Bounds on the charge dispersion of a superconducting island with Josephson energy −8 cos φ + 4 cos 2φ + 0.6 cos 4φ

A superconducting island has H = 4(n − g)² + V in units of its charging energy e²/2C, with V = −8 cos φ + 4 cos 2φ + 0.6 cos 4φ. The phase φ has period 2π, and n = −i d/dφ counts Cooper pairs, with no cut-off. The offset charge is g. V has local minima of −6.43 at φ ≈ ±0.927; a local maximum of −3.40 at φ = 0; a local maximum of 12.6 at φ = π. Bound the charge dispersion, Δ, which is the ground energy at g = ½ minus that at g = 0.

Bounds, including derived ones, are rounded outwards (lower ones down, upper ones up). The relative width of Δ's interval comes from the printed numbers.

Gauging g away makes ψ periodic at g = 0 and antiperiodic at g = ½. Let E₀ be the lowest periodic level, and E₊ and E₋ the lowest even and odd antiperiodic ones, so that Δ = min(E₊, E₋) − E₀. In z = cos φ, V = 4.8z⁴ + 3.2z² − 8z − 3.4. Each of these states has the sign of a known function G, so μₜ = ∫zᵗ Gψ dφ are moments of a positive measure (Handy and Bessis). Write (H − E)Gh = GR, with primes for d/dz. Then ∫GRψ = 0 for h = zᵗ is their recursion, and their Hankel minors are nonnegative.
For E₀, with G = 1 and μ₀ = 1:
  R = (4z² − 4)h″ + 4zh′ + (4.8z⁴ + 3.2z² − 8z − 3.4 − E)h
  4.8μₜ₊₄ + 3.2μₜ₊₂ − 8μₜ₊₁ + [0.2(20t² − 17) − E]μₜ − 4t(t − 1)μₜ₋₂ = 0
  μ₄ = (17 + 5E + 40μ₁ − 16μ₂)/24
  μ₅ = (−3μ₁ + 5Eμ₁ + 40μ₂ − 16μ₃)/24
  μ₆ = (86 − 10E − 80μ₁ − 157μ₂ + 15Eμ₂ + 120μ₃)/72
  μ₂μ₄ − μ₃² = (17μ₂ + 5Eμ₂ + 40μ₁μ₂ − 16μ₂² − 24μ₃²)/24 ≥ 0
For E₊, with G = cos(φ/2) and μ₀ = 1:
  R = (4z² − 4)h″ + (8z − 4)h′ + (4.8z⁴ + 3.2z² − 8z − 2.4 − E)h
  4.8μₜ₊₄ + 3.2μₜ₊₂ − 8μₜ₊₁ + [0.8(5t² + 5t − 3) − E]μₜ − 4tμₜ₋₁ − 4t(t − 1)μₜ₋₂ = 0
  μ₄ = (12 + 5E + 40μ₁ − 16μ₂)/24
  μ₅ = (20 − 28μ₁ + 5Eμ₁ + 40μ₂ − 16μ₃)/24
  μ₆ = (96 − 10E + 40μ₁ − 292μ₂ + 15Eμ₂ + 120μ₃)/72
  μ₂μ₄ − μ₃² = (12μ₂ + 5Eμ₂ + 40μ₁μ₂ − 16μ₂² − 24μ₃²)/24 ≥ 0
For E₋, with G = sin(φ/2) and μ₀ = 1:
  R = (4z² − 4)h″ + (8z + 4)h′ + (4.8z⁴ + 3.2z² − 8z − 2.4 − E)h
  4.8μₜ₊₄ + 3.2μₜ₊₂ − 8μₜ₊₁ + [0.8(5t² + 5t − 3) − E]μₜ + 4tμₜ₋₁ − 4t(t − 1)μₜ₋₂ = 0
  μ₄ = (12 + 5E + 40μ₁ − 16μ₂)/24
  μ₅ = (−20 − 28μ₁ + 5Eμ₁ + 40μ₂ − 16μ₃)/24
  μ₆ = (96 − 10E − 200μ₁ − 292μ₂ + 15Eμ₂ + 120μ₃)/72
  μ₂μ₄ − μ₃² = (12μ₂ + 5Eμ₂ + 40μ₁μ₂ − 16μ₂² − 24μ₃²)/24 ≥ 0

An h with R > 0 contradicts this, and so excludes E. For G = 1 and E = −3.456,
  h = z⁸ + 20z⁷ + 13z⁶ − 112z⁵ − 257z⁴ − 469z³ + 19z² + 2666.3z + 2764.1
  h′ = 8z⁷ + 140z⁶ + 78z⁵ − 560z⁴ − 1028z³ − 1407z² + 38z + 2666.3
  h″ = 56z⁶ + 840z⁵ + 390z⁴ − 2240z³ − 3084z² − 2814z + 38
  R = 4.8z¹² + 96z¹¹ + 65.6z¹⁰ − 481.6z⁹ − 1095.944z⁸ + 1207.52z⁷ + 1813.528z⁶ − 1212.832z⁵ − 941.912z⁴ + 429.896z³ + 155.784z² − 42.2872z + 2.7896
R is positive for −1 < z < 1, with minimum 0.20 at z ≈ 0.747. As h > 0 too, the local energy E + R/h exceeds E, and E₀ > −3.456 (Barta).
For G = 1 and E = −3.452,
  h = −z⁸ − 30z⁷ − 20z⁶ + 170z⁵ + 390z⁴ + 713z³ − 28.6z² − 4055.2z − 4198.5
  h′ = −8z⁷ − 210z⁶ − 120z⁵ + 850z⁴ + 1560z³ + 2139z² − 57.2z − 4055.2
  h″ = −56z⁶ − 1260z⁵ − 600z⁴ + 3400z³ + 4680z² + 4278z − 57.2
  R = −4.8z¹² − 144z¹¹ − 99.2z¹⁰ + 728z⁹ + 1791.948z⁸ − 1755.16z⁷ − 2906.32z⁶ + 1745.48z⁵ + 1431.96z⁴ − 642.764z³ − 172.6872z² + 44.3296z + 10.478
R is positive for −1 < z < 1, with minimum 0.23 at z ≈ 0.909. Here h < 0, so the local energy E + R/h is below E, and E₀ < −3.452.
For G = cos(φ/2) and E = −3.415,
  h = z⁶ − 1.3z⁵ − 6z⁴ − 9.6z³ − 12z² + 48.1z + 95.04
  h′ = 6z⁵ − 6.5z⁴ − 24z³ − 28.8z² − 24z + 48.1
  h″ = 30z⁴ − 26z³ − 72z² − 57.6z − 24
  R = 4.8z¹⁰ − 6.24z⁹ − 25.6z⁸ − 58.24z⁷ + 102.615z⁶ + 66.8405z⁵ − 85.498z⁴ − 20.624z³ + 22.348z² − 0.2985z + 0.0656
R is positive for −1 < z < 1, with minimum 0.065 at z ≈ 0.00674. Also h > 0, so E₊ > −3.415.
For G = cos(φ/2) and E = −3.4,
  h = −z⁶ + 1.2z⁵ + 6z⁴ + 9z³ + 11.6z² − 46.35z − 90.76
  h′ = −6z⁵ + 6z⁴ + 24z³ + 27z² + 23.2z − 46.35
  h″ = −30z⁴ + 24z³ + 72z² + 54z + 23.2
  R = −4.8z¹⁰ + 5.76z⁹ + 25.6z⁸ + 55.04z⁷ − 103.72z⁶ − 72.48z⁵ + 111.472z⁴ + 7.88z³ − 25.632z² + 0.13z + 1.84
R is positive for −1 < z < 1, with minimum 0.050 at z ≈ 0.446. Here h < 0, so the local energy E + R/h is below E, and E₊ < −3.4.
Together these prove 0.037 < E₊ − E₀ < 0.056. The table has the best bounds found as more moments are used, each with an exactly checked h. Diagonalization guides the search for E.

moments up to | E₀ | E₊ | E₋ | Δ | seconds
z⁴ | [−6.5, 12.7] | [−5.5, 13.7] | [−5.5, 13.7] | ≤ 20.2 | 0.07
z⁶ | [−5.1, −1.6] | [−4.5, −2.3] | [−0.1, 3.0] | ≤ 2.8 | 0.06
z⁸ | [−3.55, −3.36] | [−3.437, −3.385] | [0.43, 0.88] | ≤ 0.165 | 0.09
z¹⁰ | [−3.468, −3.440] | [−3.413, −3.401] | [0.613, 0.634] | [0.027, 0.067] | 0.1
z¹² | [−3.45426, −3.45392] | [−3.407670, −3.407575] | [0.62457, 0.62547] | [0.046250, 0.046685] | 0.1
z¹⁶ | [−3.45409021, −3.45409001] | [−3.40762396, −3.40762386] | [0.62505988, 0.62506053] | [0.04646605, 0.04646635] | 0.2

The last interval for Δ has a width of 6.5×10⁻⁶ times its midpoint. At g = ½ the ground state is even about φ = 0 in this gauge, and the first excitation energy lies in [4.03268374, 4.03268449].

The same method gives Δ as the capacitance is scaled, with V and the unit of energy kept.

factor | Δ
0.5 | [0.33817, 0.33849]
1 | [0.04646605, 0.04646635]
2 | [0.0034266, 0.0034289]
3 | [0.000513870, 0.000513885]